One electron on the bare nuclei of C₃H₃N₃O (SMILES O=Nc1ncc[nH]1)

The 10 nuclei of C₃H₃N₃O are fixed by this idealized Z-matrix, in bohr and degrees:
O1
N2 O1 2.35
C3 N2 2.8 O1 114
N4 C3 2.5 N2 124 O1 180
C5 N4 2.6 C3 106 N2 180
C6 C5 2.6 N4 111 C3 0
N7 C6 2.6 C5 105 N4 0
H8 C5 2.05 N4 121 C3 180
H9 C6 2.05 C5 133 N4 180
H10 N7 1.9 C3 124 N2 0
One nonrelativistic electron in ℝ³ has H = −½Δ − Σ Zᵢ/rᵢ in atomic units. We enclose the deepest levels of this ion, C₃H₃N₃O⁴⁹⁺.

Bounds are rounded outwards (lower ones down, upper ones up). Percentages come from the printed numbers.

Near a nucleus Z, the other 9 attract by Φ + U₁ + U₂ + …, where the multipole Uₗ has the angular mean square (Mₗrˡ)²/(2l+1), so M₁ is the field. Its 1s level should be near e = −Z²/2 − Φ. Distances are shown rounded, but all sums use them unrounded.
O1: Φ = 7/2.35 + 6/4.33 + 7/6.66 + 6/8.36 + 6/7.81 + 7/5.29 + 1/10.3 + 1/9.35 + 1/4.96 ≈ 8.632, so e ≈ −40.632. The fields, 1.3 from N2, 0.32 from C3, 0.25 from N7, 0.16 from N4 and 5 more, combine to M₁ = 2.02; M₂ = 0.597 and M₃ = 0.229.
N2: Φ = 8/2.35 + 6/2.8 + 7/4.68 + 6/6.79 + 6/6.94 + 7/4.83 + 1/8.62 + 1/8.78 + 1/5.37 ≈ 10.657, so e ≈ −35.157. The fields, 1.4 from O1, 0.77 from C3, 0.32 from N4, 0.30 from N7 and 5 more, combine to M₁ = 1.69; M₂ = 0.664 and M₃ = 0.324.
C3: Φ = 8/4.33 + 7/2.8 + 7/2.5 + 6/4.07 + 6/4.22 + 7/2.63 + 1/6.02 + 1/6.17 + 1/4.01 ≈ 13.287, so e ≈ −31.287. The fields, 1.1 from N4, 1.0 from N7, 0.89 from N2, 0.43 from O1 and 5 more, combine to M₁ = 0.700; M₂ = 0.753 and M₃ = 0.329.
N4: Φ = 8/6.66 + 7/4.68 + 6/2.5 + 6/2.6 + 6/4.29 + 7/4.21 + 1/4.06 + 1/6.30 + 1/6.01 ≈ 11.040, so e ≈ −35.540. The fields, 0.96 from C3, 0.89 from C5, 0.40 from N7, 0.33 from C6 and 5 more, combine to M₁ = 2.03; M₂ = 0.529 and M₃ = 0.240.
C5: Φ = 8/8.36 + 7/6.79 + 6/4.07 + 7/2.6 + 6/2.6 + 7/4.13 + 1/2.05 + 1/4.27 + 1/5.99 ≈ 11.047, so e ≈ −29.047. The fields, 1.0 from N4, 0.89 from C6, 0.41 from N7, 0.36 from C3 and 5 more, combine to M₁ = 1.88; M₂ = 0.551 and M₃ = 0.261.
C6: Φ = 8/7.81 + 7/6.94 + 6/4.22 + 7/4.29 + 6/2.6 + 7/2.6 + 1/4.19 + 1/2.05 + 1/4.06 ≈ 11.062, so e ≈ −29.062. The fields, 1.0 from N7, 0.89 from C5, 0.38 from N4, 0.34 from C3 and 5 more, combine to M₁ = 1.90; M₂ = 0.550 and M₃ = 0.256.
N7: Φ = 8/5.29 + 7/4.83 + 6/2.63 + 7/4.21 + 6/4.13 + 6/2.6 + 1/6.13 + 1/4.08 + 1/1.9 ≈ 11.608, so e ≈ −36.108. The fields, 0.89 from C6, 0.87 from C3, 0.40 from N4, 0.35 from C5 and 5 more, combine to M₁ = 1.55; M₂ = 0.568 and M₃ = 0.244.

Cutting space into disjoint balls and their exterior, with Neumann conditions, lowers every level. For a nucleus alone in a ball of radius d, the slopes of hydrogen's regular s and p solutions at Zd give floors, in units of Z²: O (d = 1) has its first two levels above −0.501×64 and −0.159×64; N (d = 0.8) has its first two levels above −0.503×49 and −0.181×49; C (d = 0.8) has its first two levels above −0.509×36 and −0.193×36; H (d = 0.6) has no level under −2.557. In C3's ball the others attract by at most Σ Z/(distance − 0.8) ≈ 8/3.53 + 7/2 + 7/1.7 + 6/3.27 + 6/3.42 + 7/1.83 + 1/5.22 + 1/5.37 + 1/3.21, which rounds up to 18.0. The exterior's potential is harmonic, so it is lowest on some ball's surface. For each ball, here are that attraction, the floors under its first two levels, and the floor under the potential on its surface.
ball | others | first | second | surface
O1 | 12.1 | −44.2 | −22.3 | −20.1
N2 | 14.2 | −38.9 | −23.1 | −23.0
C3 | 18.0 | −36.4 | −25.0 | −25.5
N4 | 14.5 | −39.2 | −23.4 | −23.3
C5, C6 | 14.7 | −33.1 | −21.7 | −22.2
N7 | 15.5 | −40.2 | −24.4 | −24.3
H10 (the worst H) | 15.0 | −17.6 | – | −16.7
So at most 7 levels lie under ρ = −25.5, set by C3's surface, and the ground energy is at least −44.2, against −1250 for the united atom.

With that count, Temple's lower bound lies about σ²/(−25.5 − e) under the energy of a trial function with variance σ². A plain 1s has σ² ≈ M₁²/Z² + 9M₂²/2Z⁴ + 45M₃²/Z⁶. The factor 1 + Σ Uₗ(1/(lZ²) + r/((l+1)Z)), over l ≤ L, cancels those multipoles and gains about 9M₁²/4Z⁴ + 15M₂²/2Z⁶ + 525M₃²/8Z⁸.
O1: σ² ≈ 2.02²/64 + 0.597²/910 + 0.229²/5825 ≈ 0.064, and with every remainder bounded it is at most 0.065, costing 0.065/15.1 = 0.0043. Polarizing gains 0.0022 + 1.0×10⁻⁵ + 2.1×10⁻⁷, and leaves σ² ≤ 0.00059, 5.4×10⁻⁵, 4.1×10⁻⁵ for L = 1, 2, 3.
N2: σ² ≈ 1.69²/49 + 0.664²/534 + 0.324²/2614 ≈ 0.059, and with every remainder bounded it is at most 0.060, costing 0.060/9.66 = 0.0062. Polarizing gains 0.0027 + 2.8×10⁻⁵ + 1.2×10⁻⁶, and leaves σ² ≤ 0.00094, 0.00012, 6.1×10⁻⁵ for L = 1, 2, 3.
C3: σ² ≈ 0.700²/36 + 0.753²/288 + 0.329²/1037 ≈ 0.016, and with every remainder bounded it is at most 0.016, costing 0.016/5.79 = 0.0028. Polarizing gains 0.00085 + 9.1×10⁻⁵ + 4.2×10⁻⁶, and leaves σ² ≤ 0.0023, 0.00015, 2.5×10⁻⁵ for L = 1, 2, 3.
N4: σ² ≈ 2.03²/49 + 0.529²/534 + 0.240²/2614 ≈ 0.085, and with every remainder bounded it is at most 0.085, costing 0.085/10.0 = 0.0085. Polarizing gains 0.0039 + 1.8×10⁻⁵ + 6.6×10⁻⁷, and leaves σ² ≤ 0.00078, 0.00015, 0.00012 for L = 1, 2, 3.
C5: σ² ≈ 1.88²/36 + 0.551²/288 + 0.261²/1037 ≈ 0.099, and with every remainder bounded it is at most 0.100, costing 0.100/3.55 = 0.028. Polarizing gains 0.0061 + 4.9×10⁻⁵ + 2.7×10⁻⁶, and leaves σ² ≤ 0.0019, 0.00041, 0.00033 for L = 1, 2, 3.
C6: σ² ≈ 1.90²/36 + 0.550²/288 + 0.256²/1037 ≈ 0.10, and with every remainder bounded it is at most 0.11, costing 0.11/3.56 = 0.031. Polarizing gains 0.0063 + 4.9×10⁻⁵ + 2.6×10⁻⁶, and leaves σ² ≤ 0.0020, 0.00043, 0.00035 for L = 1, 2, 3.
N7: σ² ≈ 1.55²/49 + 0.568²/534 + 0.244²/2614 ≈ 0.050, and with every remainder bounded it is at most 0.050, costing 0.050/10.6 = 0.0047. Polarizing gains 0.0023 + 2.1×10⁻⁵ + 6.8×10⁻⁷, and leaves σ² ≤ 0.00078, 7.1×10⁻⁵, 4.5×10⁻⁵ for L = 1, 2, 3.

Lehmann's method treats the 7 functions together: if (H−λ)(H−ρ) is negative on the span of m of them, m levels lie between λ and ρ. Terms between sites are bounded by Cauchy–Schwarz. This and Ritz's upper bounds take 1.1 s of interval arithmetic. The table has each level's enclosure without polarization, its widths before rounding as L grows, and the best enclosure.
level | near | L=0 | widths at L=1, 2, 3 | best | width/Φ
1 | O1 | [−40.6363, −40.6319] | 4×10⁻⁵, 3×10⁻⁶, 2×10⁻⁶ | [−40.634225, −40.634222] | 3×10⁻⁵%
2 | N7 | [−36.1131, −36.1083] | 7×10⁻⁵, 6×10⁻⁶, 4×10⁻⁶ | [−36.110611, −36.110606] | 4×10⁻⁵%
3 | N4 | [−35.5486, −35.5401] | 8×10⁻⁵, 1×10⁻⁵, 1×10⁻⁵ | [−35.544005, −35.543994] | 0.0001%
4 | N2 | [−35.1627, −35.1565] | 0.0001, 1×10⁻⁵, 6×10⁻⁶ | [−35.159230, −35.159223] | 7×10⁻⁵%
5 | C3 | [−31.2902, −31.2874] | 0.0004, 2×10⁻⁵, 5×10⁻⁶ | [−31.288370, −31.288364] | 5×10⁻⁵%
6 | C6 | [−29.092, −29.062] | 0.0007, 0.0002, 0.0002 | [−29.0688, −29.0685] | 0.003%
7 | C5 | [−29.076, −29.046] | 0.0006, 0.0002, 0.0002 | [−29.0533, −29.0530] | 0.003%

The N levels spread over at least 0.951, from N7 up to N2. The C levels spread over at least 2.23, from C3 up to C5. To more digits C6's e is in [−29.0621399, −29.0621398], so level 6 lies between 0.00636 and 0.00667 below it. The balls' −44.2 was 8.8% too low.